Temple's bound or Lehmann's? 8 electrons in 6 orbitals of selenium dioxide with its Se–O3 bond stretched to 2.45 Å

Selenium dioxide (O₂Se, SMILES O=[Se]=O, with its heavy atoms numbered from the left), with its Se–O3 bond stretched from 1.57 to 2.45 Å. Bond lengths in Å: O1–Se 1.57. We keep 8 electrons in 6 atom-centred combinations of RHF/def2-SVP orbitals, and freeze the other 42. They are 1 = sp(Se→O3), 2 = p(O3→Se), 3 = s(Se), 4 = pz(O1), 5 = pz(Se), 6 = pz(O3).
H = Σ h_pq E_pq + ½ Σ (pq|rs) (E_pq E_rs − δ_qr E_ps), where E_pq = a†_p↑ a_q↑ + a†_p↓ a_q↓. It is defined by these rounded integrals, in millihartree, with h_pq = h_qp and (pq|rs) = (qp|rs) = (rs|pq). Any others are small, and are set to zero.
h11 = −2837, h22 = −2715, h33 = −3036, h44 = −2443, h55 = −2661, h66 = −2633, h12 = −98, h13 = −229, h23 = −18, h45 = −103, h46 = 1, h56 = −9
(11|11) = 495, (11|22) = 278, (11|33) = 415, (11|44) = 279, (11|55) = 399, (11|66) = 258, (22|22) = 796, (22|33) = 201, (22|44) = 171, (22|55) = 211, (22|66) = 712, (33|33) = 542, (33|44) = 264, (33|55) = 428, (33|66) = 192, (44|44) = 783, (44|55) = 302, (44|66) = 158, (55|55) = 442, (55|66) = 202, (66|66) = 787
(12|12) = 6, (13|13) = 65, (15|15) = 33, (26|26) = 40, (35|35) = 81, (45|45) = 6
(11|12) = 13, (11|13) = 53, (22|12) = −19, (22|13) = 39, (22|23) = −14, (22|46) = 4, (22|56) = −3, (33|13) = −24, (33|23) = 4, (33|45) = −4, (33|56) = −3, (44|13) = −4, (44|45) = −12, (44|56) = −3, (55|12) = 3, (55|13) = 15, (55|45) = 4, (66|12) = −17, (66|13) = 35, (66|23) = −13, (66|46) = 4, (66|56) = −4
(12|13) = 6, (13|23) = −3, (15|16) = 3, (15|26) = 3, (15|35) = 20, (16|35) = 3, (34|35) = −5

The aim is a narrow proved window on the lowest singlet level of one symmetry. The exact low levels and their states were computed first, by diagonalization. No proof relies on them, but they were used to pose the problem, and help to choose the symmetry, where to start, which bounds to try or keep and when to stop. A ket such as |ud2u2d⟩ is the normalized, spin-adapted configuration with those occupations n1, n2, …, where u and d are single electrons that raise and lower the running spin by ½ (Condon–Shortley phases, creators in orbital order). Numbers are shown rounded, so 0.00 need not be exactly zero, and bounds are rounded outwards. Any number whose inputs aren't all shown comes from unrounded values, and a list of the lowest or largest may stop within a tie.

Setting up
Every term of H conserves the parity of n4 + n5 + n6. E₁ ≤ E₂ ≤ … are the levels of H on the 57 singlet configurations of 8 electrons with n4 + n5 + n6 even.
Measure energies from ⟨ud2u2d|H|ud2u2d⟩ = −13378. The mean field of |ud2u2d⟩, F_pq = h_pq + Σ_r n_r [(pq|rr) − ½(pr|rq)], has F11 = −247.5, F22 = −355, F33 = −679.5, F44 = −317.5, F55 = −349.5, F66 = −343.5, F12 = −109, F13 = −146.5, F23 = −37, F45 = −108 and F56 = −24.5, with the rest at most 7 in size.
The lowest diagonal energies:
  |ud2u2d⟩ at 0
  ⟨uu2d2d|H|uu2d2d⟩ = −2(12|12) + (26|26) = −2·6 + 40 = 28
  |222ud0⟩ at 63, |202ud2⟩ at 70, |ud22ud⟩ at 124.5

A trial state for E₁
Let ψ be the normalized lowest state in a trial space of selected configurations, with the mean μ (an upper bound), the residual r = (H − μ)ψ and the variance σ² = |r|². Select |ud2u2d⟩. Then μ = 0.0 and σ² = 80900. Adding a configuration f, with residual r and Δ = H_ff − μ, should lower μ by the second-order gain √(Δ²/4 + r²) − Δ/2 ≈ r²/Δ. Each addition cancels its share of σ², but brings new residuals.
Candidates to add:
  |2udu2d⟩ (s(Se) → sp(Se→O3)): r = 120, Δ = 288, gain 43, share 18%
  |202u2d⟩ (p(O3→Se) → sp(Se→O3)): r = −131.5, Δ = 469, gain 34, share 21%
  |ud22ud⟩ (pz(Se) → pz(O1)): r = 114, Δ = 124.5, gain 68, share 16%
  |022u2d⟩ (sp(Se→O3) → p(O3→Se)): r = −177, Δ = 254, gain 91, share 39%
Add |2udu2d⟩, |ud22ud⟩ and |022u2d⟩, the best three of these for μ. Then μ = −153.9 and σ² = 34800. Choosing by share gives μ = −134.8, σ² = 19900. If the first level is E and the second is at least β > μ, then ⟨(H − E)(H − β)⟩ ≥ 0 gives Temple's bound E ≥ μ − σ²/(β − μ), whose last term is the loss.

How many states to follow
The eigenvalues θ₁ ≤ θ₂ ≤ … of H in a trial space of selected configurations (Ritz values) bound the levels from above. Their unit vectors φ_k, with the largest coefficient positive, have residuals r_k = (H − θ_k)φ_k outside that space. Select |ud2u2d⟩, |uu2d2d⟩, |202ud2⟩, |2udu2d⟩, |ud22ud⟩, |022u2d⟩, |uu22dd⟩ and |2uud2d⟩. Their matrix's lower triangle:
  |ud2u2d⟩: 0
  |uu2d2d⟩: 34.6, 28
  |202ud2⟩: 2.1, 3.7, 70
  |2udu2d⟩: 120, 0, 0, 288
  |ud22ud⟩: 114, 0, 0, 0, 124.5
  |022u2d⟩: −176.8, 0, 0, −8.5, 0, 254
  |uu22dd⟩: 0, 114, 0, 0, 63.2, 0, 185.5
  |2uud2d⟩: 0, −120, 0, −35, 0, 0, 0, 328
The lowest Ritz values are −166.7, −50.5, 70.1 and 120.3, and |r₁|² = 31400. As no β can pass θ₂, Temple's bound for φ₁ must lose at least 31400/116 = 270. Lehmann's bound is Temple's for m states at once. If level m + 1 is at least β > θ_m, then levels 1 to m are at least the eigenvalues, in order, of the matrix L_kl = θ_k δ_kl − r_k·r_l/√((β − θ_k)(β − θ_l)).
Up to E₅, the exact levels have gaps of over 25 above E₁, E₂ and E₄. A proof was sought for each. To show Lehmann's bound, the gap above E₂ was picked, by comparing the results for two or more states. For comparison, first follow one state.

A lower bound on E₂
Bounds on E₂ were sought with five model spaces from a greedy search, and the one below was picked by its result. Gershgorin's theorem, with positive weights w, comes from a square (w_g c_f ± w_f c_g)² in the amplitudes of each two coupled configurations. Outside a chosen model space, it puts H above the diagonal matrix G_f = H_ff − R_f/w_f, with R_f = Σ |H_fg| w_g over the others outside. If the model space has m configurations, then by min-max level m + 1 is at least the lowest row G_f.
Take |ud2u2d⟩ as the model space. Equal weights give:
  |uu2d2d⟩: 28 − (120 to |2uud2d⟩ + 114 to |uu22dd⟩ + 41 to |u2ud2d⟩ + 39 to 4 others) = −286
  |222ud0⟩: 63 − (167 to |222200⟩ + 144 to |222020⟩ + 40 to |202ud2⟩ + 56 to 7 others) = −344
  |ud22ud⟩: 124.5 − (181 to |0222ud⟩ + 135.8 to |2022ud⟩ + 129 to |2ud2ud⟩ + 241 to 13 others) = −562
  |ud2ud2⟩: 206.5 − (205 to |022ud2⟩ + 167 to |ud2202⟩ + 160 to |202ud2⟩ + 377.4 to 13 others) = −703
The other 52 rows are at least −553. So E₂ ≥ −703. No weights can lift every row above a configuration's second-order energy, the lowest root of t = H_ff − Σ H_fg²/(H_gg − t), since each neighbour g needs w_g ≥ |H_fg| w_f/(H_gg − t). The lowest root, for |202ud2⟩, is t = 70 − 167²/(221 − t) − 160²/(206.5 − t) − 144²/(528 − t) − … = −132. The true limit for weights is −221 (computed), the lowest level outside the model space if every coupling is made negative. To reach a target t, start at w = 1 and keep raising each weight to the first whole number above R_f/(H_ff − t).
Take the target t = −225, which bisection finds to be the highest multiple of 5 that weights of up to 200 reach. 13 rows fall short, the worst needing 623/295 = 2.1 for |202ud2⟩, 687/349.5 = 2.0 for |ud22ud⟩ and 909/431.5 = 2.1 for |ud2ud2⟩. The weights settle at 138 for |202ud2⟩; 106 for |ud2ud2⟩; 85 for |202202⟩; 61 for |ud2202⟩; 41 for |222ud0⟩ and |ud22ud⟩; 35 for |202022⟩; 2 to 33 for 46 more; 1 elsewhere. For example:
  |202ud2⟩: 70 − (160·106 to |ud2ud2⟩ + 167·85 to |202202⟩ + 9406 to 8 others)/138 = −224
  |ud2ud2⟩: 206.5 − (160·138 to |202ud2⟩ + 167·61 to |ud2202⟩ + 13392 to 14 others)/106 = −224
So E₂ ≥ −225.

A trial state for E₁
Select |ud2u2d⟩, |uu2d2d⟩, |202ud2⟩, |2udu2d⟩, |ud22ud⟩, |022u2d⟩, |uu22dd⟩ and |2uud2d⟩. Then μ = −166.7 and σ² = 31400. Here ψ = 0.79|ud2u2d⟩ − 0.34|ud22ud⟩ + 0.33|022u2d⟩ − 0.28|uu2d2d⟩ − 0.21|2udu2d⟩ + 0.15|uu22dd⟩ − 0.08|2uud2d⟩ + …. With β = −225, which isn't above μ, there's no bound yet.
Now follow two states.

A lower bound on E₃
Bounds on E₃ were sought with two model spaces from a greedy search, and the one below was picked by its result.
Take |ud2u2d⟩ and |202ud2⟩ as the model space. Equal weights give:
  |uu2d2d⟩: 28 − (120 to |2uud2d⟩ + 114 to |uu22dd⟩ + 41 to |u2ud2d⟩ + 36 to 3 others) = −283
  |222ud0⟩: 63 − (167 to |222200⟩ + 144 to |222020⟩ + 27 to |222u0d⟩ + 29 to 6 others) = −304
  |ud22ud⟩: 124.5 − (181 to |0222ud⟩ + 135.8 to |2022ud⟩ + 129 to |2ud2ud⟩ + 240.8 to 13 others) = −562.1
  |ud2ud2⟩: 206.5 − (205 to |022ud2⟩ + 167 to |ud2202⟩ + 144.2 to |ud2022⟩ + 233 to 12 others) = −543
The other 51 rows are at least −450. So E₃ ≥ −563. The lowest root, for |222ud0⟩, is t = 63 − 167²/(222 − t) − 144²/(513 − t) − 27²/(263 − t) − … = −70. The true limit for weights is −139 (computed).
Take the target t = −145, which bisection finds to be the highest multiple of 5 that weights of up to 99 reach. 14 rows fall short, the worst needing 311/173 = 1.8 for |uu2d2d⟩, 687/269.5 = 2.5 for |ud22ud⟩ and 749/351.5 = 2.1 for |ud2ud2⟩. The weights settle at 79 for |ud22ud⟩; 56 for |uu2d2d⟩; 50 for |uu22dd⟩; 39 for |0222ud⟩; 36 for |2ud2ud⟩; 29 for |ud2ud2⟩; 27 for |ud2202⟩; 2 to 25 for 43 more; 1 elsewhere. For example:
  |uu2d2d⟩: 28 − (114·50 to |uu22dd⟩ + 120·25 to |2uud2d⟩ + 924 to 4 others)/56 = −144
  |ud22ud⟩: 124.5 − (181·39 to |0222ud⟩ + 129·36 to |2ud2ud⟩ + 9517 to 14 others)/79 = −144
So E₃ ≥ −145.

Trial states for E₁
Select |ud2u2d⟩, |uu2d2d⟩, |202ud2⟩, |2udu2d⟩, |ud22ud⟩, |022u2d⟩, |uu22dd⟩ and |2uud2d⟩, and follow two states. Then θ = (−166.7, −50.5) and |r|² = (31400, 15300). Here φ₁ = 0.79|ud2u2d⟩ − 0.34|ud22ud⟩ + 0.33|022u2d⟩ − 0.28|uu2d2d⟩ + …; φ₂ = 0.82|uu2d2d⟩ − 0.38|uu22dd⟩ + 0.28|ud2u2d⟩ + 0.25|2uud2d⟩ + …. With β = −145, which isn't above θ₂, there's no bound yet.
Large residuals:
  |2uu2dd⟩: H_ff = 553.5, r₁ = −27, r₂ = 0.384·149 + 0.25·107.5 + 0.047·17 − 0.071·4.3 = 85
  |2ud2ud⟩: H_ff = 432.5, r₁ = −0.34·129 − 0.21·112.5 + 0.15·17 − 0.083·4.3 = −65, r₂ = −20
  |202u2d⟩: H_ff = 469, r₁ = −0.79·132 + 0.21·47 + 0.33·6 − 0.0027·25 = −92, r₂ = −34
  |u2ud2d⟩: H_ff = 480, r₁ = −21, r₂ = 0.82·41 + 0.254·115 = 63
  |u2du2d⟩: H_ff = 610, r₁ = −0.328·190 + 0.79·53 − 0.21·109 = −43, r₂ = −24
  |0222ud⟩: H_ff = 442, r₁ = 0.34·181 + 0.33·114 = 99, r₂ = 27
Add all but |2ud2ud⟩ and |u2du2d⟩, the best four of these for θ₂. Then θ = (−198.3, −74.9) and |r|² = (15100, 3980).
Large residuals:
  |220u2d⟩: H_ff = 1043, r₁ = 37, r₂ = 13
  |2ud2ud⟩: H_ff = 432.5, r₁ = −70, r₂ = −2.4
  |2022ud⟩: H_ff = 530, r₁ = 67, r₂ = 15
  |u2u2dd⟩: H_ff = 802, r₁ = 8.6, r₂ = −49
  |u2du2d⟩: H_ff = 610, r₁ = −42, r₂ = −19
  |uu2dd2⟩: H_ff = 215.5, r₁ = −8.3, r₂ = 18
  |ud2ud2⟩: H_ff = 206.5, r₁ = 27, r₂ = 11
Add all but |220u2d⟩ and |2ud2ud⟩, the best five of these for θ₂. Then θ = (−209.69, −81.0) and |r|² = (9700, 2770). Choosing by |r₁| gives θ = (−218.3, −76.9), |r|² = (5120, 5020). Choosing by |r₂| gives θ = (−208.4, −79.9), |r|² = (7380, 725).
The largest |r| are 68 on |2ud2ud⟩, 33 on |220u2d⟩ and 32 on |ud2202⟩. Totals above each cut:
  above 30: three configurations, gain 9.5, 0.75, share 69%, 15%
  above 20: six configurations, gain 11, 3.9, share 85%, 71%
  above 10: 12 configurations, gain 13, 4.9, share 97%, 95%
  above 5: 18 configurations, gain 13, 5.0, share 99.6%, 99.2%
Here the gains are second-order estimates, and the shares are parts of |r|², for each state in turn. Add all above 10, and then any whose new residuals are above it, which takes the trial space from 17 to 43 configurations. Then θ = (−233.24, −177.17) and |r|² = (307, 302). With β = −145, L11 = −233.24 − 307/88.2 = −236.72, L22 = −177.17 − 302.3/32.17 = −186.57 and L12 = −108/√(88.2·32.17) = −2.0. Its eigenvalues give E₁ ≥ −236.80 and E₂ ≥ −186.5. From here, aim for a window of at most 1 on E₁.
The largest |r| are 9.1 on |2ud202⟩, 8.0 on |222u0d⟩ and 7.7 on |u2d220⟩. Add all above 5, which takes the trial space from 43 to 51 configurations. Then θ = (−233.518, −177.511) and |r|² = (33.4, 13.9). With β = −145, L11 = −233.5176 − 33.4/88.5 = −233.895, L22 = −177.511 − 13.9/32.5 = −177.94 and L12 = 10.2/√(88.5·32.5) = 0.19. Its eigenvalues give E₁ ≥ −233.896 and E₂ ≥ −177.94.

Result
Here φ₁ = 0.63|ud2u2d⟩ − 0.40|ud22ud⟩ + 0.29|022u2d⟩ − 0.28|202ud2⟩ + …; φ₂ = 0.60|202ud2⟩ + 0.38|ud2ud2⟩ + 0.35|202202⟩ + 0.32|ud2u2d⟩ + ….
So E₁ lies in [−233.896, −233.517], a window of 0.379. Also E₂ lies in [−177.94, −177.511]. Diagonalization gives E₁ = −233.533, E₂ = −177.52 and E₃ = −83 (computed). Even with the exact E₂ as β, Temple's bound for φ₁ would lose 33.4/56 = 0.60.

A second case: 8 electrons in 6 orbitals of selenium dioxide with its Se–O3 bond stretched to 2.90 Å

Selenium dioxide (O₂Se, SMILES O=[Se]=O, with its heavy atoms numbered from the left), with its Se–O3 bond stretched from 1.57 to 2.90 Å. It lies in the xy plane. Bond lengths in Å: O1–Se 1.57. We keep 8 electrons in 6 atom-centred combinations of RHF/def2-SVP orbitals, and freeze the other 42. They are 1 = p(Se), 2 = s(Se), 3 = pz(O1), 4 = pz(Se), 5 = pz(O3), 6 = p(O3).
Now H has these integrals:
h11 = −2626, h22 = −3079, h33 = −2399, h44 = −2598, h55 = −2445, h66 = −2492, h12 = −74, h16 = 33, h26 = 18, h34 = −103, h45 = −1
(11|11) = 441, (11|22) = 441, (11|33) = 277, (11|44) = 388, (11|55) = 193, (11|66) = 203, (22|22) = 517, (22|33) = 261, (22|44) = 431, (22|55) = 188, (22|66) = 197, (33|33) = 783, (33|44) = 301, (33|55) = 141, (33|66) = 148, (44|44) = 441, (44|55) = 173, (44|66) = 180, (55|55) = 799, (55|66) = 719, (66|66) = 798
(12|12) = 96, (14|14) = 26, (16|16) = 2, (24|24) = 87, (34|34) = 6, (56|56) = 40
(11|26) = −3, (22|12) = 2, (22|34) = −5, (33|16) = 2, (33|34) = −12, (44|34) = 4, (55|12) = 36, (55|16) = 12, (55|26) = 13, (55|35) = 3, (55|45) = −4, (66|12) = 40, (66|16) = 13, (66|26) = 14, (66|35) = 2, (66|45) = −3
(12|16) = −5, (23|24) = −6, (24|56) = −2

The aim is a narrow proved window on the lowest singlet level of one symmetry. Again the exact levels and states were used to pose the problem, and help to choose the symmetry, where to start, which bounds to try or keep and when to stop.

Setting up
Every term of H conserves the parity of n3 + n4 + n5. E₁ ≤ E₂ ≤ … are the levels of H on the 57 singlet configurations of 8 electrons with n3 + n4 + n5 even.
Measure energies from ⟨u2u2dd|H|u2u2dd⟩ = −13036. The mean field of |u2u2dd⟩ has F11 = −197.5, F22 = −748, F33 = −323.5, F44 = −356, F55 = −290.5, F66 = −290, F16 = 53.5, F26 = 37.5 and F34 = −109, with the rest at most 6 in size.
The lowest diagonal energies:
  |u2u2dd⟩ at 0
  ⟨u2d2ud|H|u2d2ud⟩ = −(16|16) + 2(56|56) = −2 + 2·40 = 78
  ⟨u22udd|H|u22udd⟩ = F33 − F44 + ½(33|33) − (33|44) − ½(14|14) + ½(34|34) = −323.5 + 356 + ½·783 − 301 − ½·26 + ½·6 = 113 (pz(Se) → pz(O1))
  |22ud20⟩ at 128, |22ud02⟩ at 133

A trial state for E₁
Select |u2u2dd⟩. Then μ = 0.0 and σ² = 24500.
Candidates to add:
  |22u2d0⟩ (p(O3) → p(Se)): r = 57.6, Δ = 528, gain 6.2, share 14%
  |u22udd⟩: r = 115, Δ = 113, gain 72, share 54%
  |udu2d2⟩ (s(Se) → p(O3)): r = −45, Δ = 822, gain 2.5, share 8%
  |02u2d2⟩ (p(Se) → p(O3)): r = 73, Δ = 343, gain 15, share 22%
Add |u22udd⟩ and |02u2d2⟩, the best two of these for μ. Then μ = −80.9 and σ² = 9950.

How many states to follow
Select |u2u2dd⟩, |u2d2ud⟩, |22ud20⟩, |u22udd⟩, |02u2d2⟩, |u22dud⟩, |022ud2⟩ and |22u2d0⟩. Their matrix's lower triangle:
  |u2u2dd⟩: 0
  |u2d2ud⟩: −1.7, 78
  |22ud20⟩: 0, 0, 128
  |u22udd⟩: 115, 0, 0, 113
  |02u2d2⟩: 73.5, −42.4, 0, 0, 343
  |u22dud⟩: 0, 115, 0, −1.7, 0, 243
  |022ud2⟩: 0, 0, 0, 76, 115, −44, 535
  |22u2d0⟩: 57.6, −33, 5, 0, 2, 0, 0, 528
The lowest Ritz values are −90.6, 12.1, 127.9 and 168.1, and |r₁|² = 5980. As no β can pass θ₂, Temple's bound for φ₁ must lose at least 5980/103 = 58.
Up to E₅, the exact levels have gaps of over 25 above E₁, E₂ and E₄. A proof was sought for each. To show Lehmann's bound, the gap above E₂ was picked, by comparing the results for two or more states. So follow two states.

A lower bound on E₃
A short sum of squares and the bootstrap with a penalty were tried first, without success.
Take |u2u2dd⟩ and |22ud20⟩ as the model space. Equal weights give:
  |u2d2ud⟩: 78 − (115 to |u22dud⟩ + 42.4 to |02u2d2⟩ + 36.4 to |uud2d2⟩ + 76 to 6 others) = −192
  |u22udd⟩: 113 − (76 to |022ud2⟩ + 60 to |222ud0⟩ + 45 to |ud2ud2⟩ + 48 to 7 others) = −116
  |22ud02⟩: 133 − (168.3 to |222002⟩ + 145.7 to |220202⟩ + 8.5 to |202202⟩ + 13.8 to 3 others) = −203.3
The other 52 rows are at least −173. So E₃ ≥ −204. The lowest root, for |22ud02⟩, is t = 133 − 168²/(295 − t) − 146²/(581 − t) − 7²/(395 − t) − … = 0.2. The true limit for weights is −6 (computed).
Take the target t = −10, which bisection finds to be the highest multiple of 10 that weights of up to 40 reach. 10 rows fall short, the worst needing 270/88 = 3.1 for |u2d2ud⟩, 229/123 = 1.9 for |u22udd⟩ and 336/143 = 2.35 for |22ud02⟩. The weights settle at 31 for |22ud02⟩; 20 for |u2d2ud⟩; 19 for |222002⟩; 11 for |u22dud⟩; 8 for |220202⟩; 6 for |u22udd⟩; 2 to 5 for 20 more; 1 elsewhere. For example:
  |u2d2ud⟩: 78 − (115·11 to |u22dud⟩ + 42·5 to |02u2d2⟩ + 232 to 7 others)/20 = −7
  |22ud02⟩: 133 − (168·19 to |222002⟩ + 146·8 to |220202⟩ + 41 to 4 others)/31 = −9
So E₃ ≥ −10.

Trial states for E₁
Select |u2u2dd⟩, |u2d2ud⟩, |22ud20⟩, |u22udd⟩, |02u2d2⟩, |u22dud⟩, |022ud2⟩ and |22u2d0⟩, and follow two states. Then θ = (−90.6, 12.1) and |r|² = (5980, 2750). Here φ₁ = 0.83|u2u2dd⟩ − 0.51|u22udd⟩ − 0.17|02u2d2⟩ + 0.10|022ud2⟩ + …; φ₂ = 0.88|u2d2ud⟩ − 0.45|u22dud⟩ + 0.11|02u2d2⟩ + 0.09|u2u2dd⟩ + …. With β = −10, which isn't above θ₂, there's no bound yet.
Large residuals:
  |222ud0⟩: H_ff = 588, r₁ = −0.51·60 − 0.081·115 − 0.036·35 + 0.096·2 + … = −41, r₂ = 16
  |20u2d2⟩: H_ff = 1185, r₁ = −0.173·96 = −17, r₂ = 11
  |uu2dd2⟩: H_ff = 963.5, r₁ = −9.3, r₂ = −0.45·36 − 0.071·21 = −18
  |ud2ud2⟩: H_ff = 1042.5, r₁ = 0.51·45 + 0.096·62 + 0.036·26 = 30, r₂ = −12
  |uud2d2⟩: H_ff = 630, r₁ = 15, r₂ = 0.88·36 + 0.089·21 = 34
  |udu2d2⟩: H_ff = 822, r₁ = −0.83·45 − 0.17·62 − 0.076·26 = −50, r₂ = 26
Add all but |20u2d2⟩ and |ud2ud2⟩, the best four of these for θ₂. Then θ = (−96.297, 8.4) and |r|² = (1890, 474). Choosing by |r₁| gives θ = (−97.2, 10.6), |r|² = (678, 1670).
Large residuals:
  |22u0d2⟩: H_ff = 395, r₁ = −4.6, r₂ = 2.9
  |2uu2dd⟩: H_ff = 376, r₁ = −10, r₂ = 5.5
  |202ud2⟩: H_ff = 1434, r₁ = 9.2, r₂ = −4.8
  |20u2d2⟩: H_ff = 1185, r₁ = −14, r₂ = 8.7
  |u2du2d⟩: H_ff = 310, r₁ = −2.9, r₂ = 5.5
  |ud2ud2⟩: H_ff = 1042.5, r₁ = 35, r₂ = −16
Add all but |22u0d2⟩ and |202ud2⟩, the best four of these for θ₂. Then θ = (−97.798, 7.9) and |r|² = (400, 113). Choosing by |r₁| gives θ = (−97.8, 8.0), |r|² = (304, 86.4).
The largest |r| are 8.8 on |202ud2⟩, 8.8 on |2u2udd⟩ and 8.6 on |u2ud2d⟩. Totals above each cut:
  above 5: six configurations, gain 0.50, 0.12, share 82%, 68%
  above 3: 10 configurations, gain 0.58, 0.15, share 96%, 84%
  above 1: 20 configurations, gain 0.60, 0.18, share 99.8%, 99.4%
Add all above 3, and then any whose new residuals are above it, which takes the trial space from 16 to 47 configurations. Then θ = (−99.0085, −66.0112) and |r|² = (3.06, 12.4). With β = −10, L11 = −99.00846 − 3.061/89.0 = −99.04285, L22 = −66.0112 − 12.4/56.0 = −66.233 and L12 = −2.98/√(89.0·56.0) = −0.042. Its eigenvalues give E₁ ≥ −99.0430 and E₂ ≥ −66.233.

Result
Here φ₁ = 0.81|u2u2dd⟩ − 0.50|u22udd⟩ − 0.18|02u2d2⟩ + 0.10|022ud2⟩ + …; φ₂ = 0.68|22ud20⟩ − 0.42|22ud02⟩ + 0.39|222020⟩ − 0.24|222002⟩ + ….
So E₁ lies in [−99.043, −99.0084], a window of 0.0346. Also E₂ lies in [−66.233, −66.0112]. Diagonalization gives E₁ = −99.0114, E₂ = −66.019 and E₃ = 8 (computed). Even with the exact E₂ as β, Temple's bound for φ₁ would lose 3.06/33 = 0.093.